A strict-correlation bound on the ground state of three electrons hopping on 10 sites of a face-centred cubic lattice

A finite lattice model has three spin-½ electrons, at most two per site. With coordinates in units of 1/√2, the sites are A (1,2,0), B (0,0,1), C (1,1,1), D (2,2,1), E (1,3,1), F (1,0,2), G (0,1,2), H (2,1,2), J (1,2,2), K (1,1,3). The Coulomb pair energy 60/r is rounded to w = 60, 42, 35, 30, 27 at squared distances r² = 1, 2, 3, 4, 5. A pair on one site has w = 90. An attraction −w to each of C, E and F (−90 on the site itself) gives the rounded site energies v = A −150, B −147, C −192, D −155, E −159, F −177, G −155, H −155, J −162, K −132. With n_i counting the particles on site i, the Hamiltonian is Ĥ = T + Σ v_i n_i + W, where W is the total repulsion and T hops with amplitude −t = −5 along the bonds AC, AD, AE, BC, BF, BG, CD, CF, CG, CH, CJ, DE, DH, DJ, EJ, FG, FH, FK, GJ, GK, HJ, HK, JK. E₀ is its lowest eigenvalue.

Bounds are rounded outwards (lower ones down, upper ones up). Gaps come from the printed numbers.

The pair energies are
   A  B  C  D  E  F  G  H  J  K
A 90 35 60 60 60 30 35 35 42 27
B    90 60 30 27 60 60 35 35 35
C       90 60 42 60 60 60 60 42
D          90 60 35 35 60 60 35
E             90 27 35 35 60 30
F                90 60 60 42 60
G                   90 42 60 60
H                      90 60 60
J                         90 60
K                            90

Upper bounds. Without hopping, the best configuration (list of occupied sites) is CEF, with repulsion 42 + 60 + 27 = 129 and site energy −528, so E₀ ≤ −399. A trial vector from diagonalizing 450 states of least |S_z| gives E₀ ≤ −419.13, with ⟨n⟩ = A 0.07, B 0.09, C 0.75, D 0.09, E 0.86, F 0.80, G 0.12, H 0.11, J 0.09, K 0.04 (rounding makes them total 3.02). Gaps are relative to the 20.13 that hopping gains.

Lower bounds. For any potential u, Ĥ = (T + Σ (v_i + u_i) n_i) + (W − Σ u_i n_i). The first part describes free fermions, and is at least the sum of its lowest filled levels, which are rounded down here. The second is classical, and is at least its minimum over the 210 configurations.
1. Take u = 0. The filled levels sum to −2·199.38 − 177.78 = −576.54. The classical minimum is 92, at BEK. So E₀ ≥ −484.54 (gap 325%).
2. Take u = −v, which leaves bare hopping. The filled levels sum to −2·24.65 − 11.34 = −60.64. The classical minimum is 129 − 528 = −399, at CEF. So E₀ ≥ −459.64 (gap 201%).
3. Take the mean field of the trial occupations, Σ_{j≠i} w_ij ⟨n_j⟩ + 45⟨n_i⟩, rounded and shifted: u = (27, 23, 36, 35, 0, 17, 34, 34, 44, 16). The filled levels sum to −2·168.92 − 161.22 = −499.06. The classical minimum is 112 − 95 = 17, at AGH. So E₀ ≥ −482.06 (gap 313%).
4. Maximize over u, which is Kohn–Sham theory with the strictly correlated functional, and round: u = (0, 3, 36, 19, 0, 16, 18, 17, 21, 1). The filled levels sum to −2·173.49 − 164.07 = −511.05. The classical minimum is 114 − 37 = 77, at AFJ (tied with AGH, BDK, BEH, CEF, CEK, DFG and EGH). So E₀ ≥ −434.05 (gap 74%).

Before u is rounded, mixtures of the free ground states and of the classical minima share one density, A 0.20, B 0.12, C 0.60, D 0.13, E 0.67, F 0.83, G 0.12, H 0.12, J 0.16, K 0.05 (uncertified). The determinant of the filled levels is itself a trial state, with energy at most −409.8. The gap of 14.92 has two sources: the trial vector lies 5.56 above step 4's sum of levels and 9.36 above its classical minimum. Eight of the vector's likeliest configurations are
configuration | repulsion W | Σu | W − Σu above its minimum | probability
CEF | 42 + 60 + 27 = 129 | 52 | 0 | 0.431
CCE | 90 + 42 + 42 = 174 | 72 | 25 | 0.043
CEG | 42 + 60 + 35 = 137 | 54 | 6 | 0.039
EFF | 27 + 27 + 90 = 144 | 32 | 35 | 0.039
EFG | 27 + 35 + 60 = 122 | 34 | 11 | 0.037
EFH | 27 + 35 + 60 = 122 | 33 | 12 | 0.036
CEH | 42 + 60 + 35 = 137 | 53 | 7 | 0.034
BCE | 60 + 27 + 42 = 129 | 39 | 13 | 0.030

Changing the hopping, with u optimized anew and each gap relative to that hopping's gain:
t | E₀ ≥, with u = 0 | E₀ ≥, best u | E₀ ≤ | gap
1 | −469.6 | −402.20 | −399.62 | 416%
3 | −474.5 | −415.43 | −405.77 | 143%
5 | −484.6 | −434.05 | −419.13 | 74%
10 | −527.8 | −488.04 | −468.49 | 28%
30 | −759.5 | −724.83 | −702.25 | 7.4%
100 | −1604.7 | −1571.28 | −1547.53 | 2.1%